Stark shift of cyclopropyl isothiocyanate at 3 kV/cm

Treat cyclopropyl isothiocyanate (SMILES S=C=NC1CC1), with the dihedral H–C–N–C near 0°, as a rigid rotor with principal axes a, b and c, ignoring nuclear spin and any torsion or inversion (whose tunnelling can average away a component of a real dipole). Its calculated dipole (B3LYP/def2-SVPD) is 3.75 D along the a axis and 0.56 D along the c axis. With no angular momentum about the field, a state is a function of the field's direction n = (x, y, z) in the frame (a, b, c). In GHz, with its rounded rotational constants, a coupling of 0.5034 per D·kV/cm and L = −i n×∇ on the unit sphere,

H = 16.83 L_x² + 1.103 L_y² + 1.079 L_z² − 5.66x − 0.85z.

Bound its lowest eigenvalue E, and how well 3 kV/cm orients the dipole. All claims are about this model, not about experiment.

Bounds, including derived ones and any figure marked "at least", are rounded outwards (lower ones down, upper ones up), and the field term's minimum is rounded down. Gaps and percentages come from the printed bounds.

The field term alone gives E ≥ −5.72347. To use the kinetic energy, take Barta's bound E ≥ min Hψ/ψ with ψ = exp(k·n). The linear part of this local energy is (2.182k_x − 5.66)x + (17.933k_z − 0.85)z, when k_y = 0, and the rest is −16.83(n×k)_x² − 1.103(n×k)_y² − 1.079(n×k)_z². Cancelling the linear part, with k ≈ (2.59, 0, 0.0474), proves E ≥ −7.43, worse than before. The better choice k = (1.34, 0, 0.0426) has

Hψ/ψ ≈ −2.7361x − 0.0861z − 0.002x² + 0.1259xz − 1.968y² − 1.9805z².

Add 1.984(x² + y² + z² − 1), which is zero, and complete the squares:

1.982(x + 0.03177z − 0.6902)² + 0.01601y² + 0.001453(z + 0.2981)² − 2.9284.

Done in exact fractions, this gives E ≥ −2.929.

From above, k = (1.56, 0, 0.04) has |⟨n⟩| = coth 2|k| − 1/(2|k|) = 0.683492, with |k| = 1.56051, and energy (0.683492/1.56051)(1.091·1.56² + 8.9665·0.04² − 5.66·1.56 − 0.85·0.04). Hence E ≤ −2.713.

For a convergent ladder, keep the spherical harmonics up to J, and within the rest replace the field term by its minimum, about −5.72347. That lowers H and leaves only shell J + 1 coupled; higher shells lie above 1.079(J + 2)(J + 3) − 5.72347. At J = 0 the coupled levels solve E = −5.66²/[3(−3.541 − E)] − 0.85²/[3(12.210 − E)], the rest of shell 1 lies at 12.186, and the bound is the least of all these.

J | lower | Ritz (upper) | gap/|E| | time
0 | −5.5 | 0 | 202% | 5 ms
1 | −3.24 | −2.36 | 32% | 4 ms
2 | −2.742 | −2.707 | 1.3% | 6 ms
3 | −2.72924 | −2.72860 | 0.023% | 8 ms
4 | −2.7290901 | −2.7290845 | 0.00021% | 8 ms
5 | −2.7290892 | −2.7290891 | 3.7×10⁻⁶% | 8 ms

So the exponentials miss E by 7.3% from below and 0.59% from above, and the ladder passes them at J = 2 and J = 3. Second-order perturbation theory, −(5.66²/2.182 + 0.85²/17.933)/3 = −4.91, is too low by at least 2.1. Harmonic libration about the field, with quanta 3.553 and 4.041, gives half their sum less 5.72347, or −1.926, too high by at least 0.80. Taken alone, the dipole along a gives [−2.7209, −2.7208] and the dipole along c gives [−0.013427, −0.013426]; their sum is too low by at least 0.0051.

E is concave in the field, and its slope against the relative field is −√(5.66² + 0.85²)⟨cos⟩, for the angle between dipole and field. At 2.97 and 3.03 kV/cm it is at least −2.690201 and −2.768071, against at most −2.729089 midway. So (−2.690201 + 2.729089)/0.01 ≤ √(5.66² + 0.85²)⟨cos⟩ ≤ (−2.729089 + 2.768071)/0.01, and for cyclopropyl isothiocyanate ⟨cos⟩ lies in [0.6794, 0.6811]. The last Ritz state has ⟨n⟩ = (0.685, 0, 0.019), uncertified, for a dipole along (0.989, 0, 0.149). The next eigenvalue of this H, 2.182 above E without a field, lies in [2.861335, 2.861337] by the last row's matrices, which is 5.59042 to 5.59043 above it.

Gaps and ratios use the printed bounds unless stated. Intermediate decimals and uncertified values are each rounded from full precision. The comparisons with E use the table's best bounds, which are tighter than the worked exponentials'.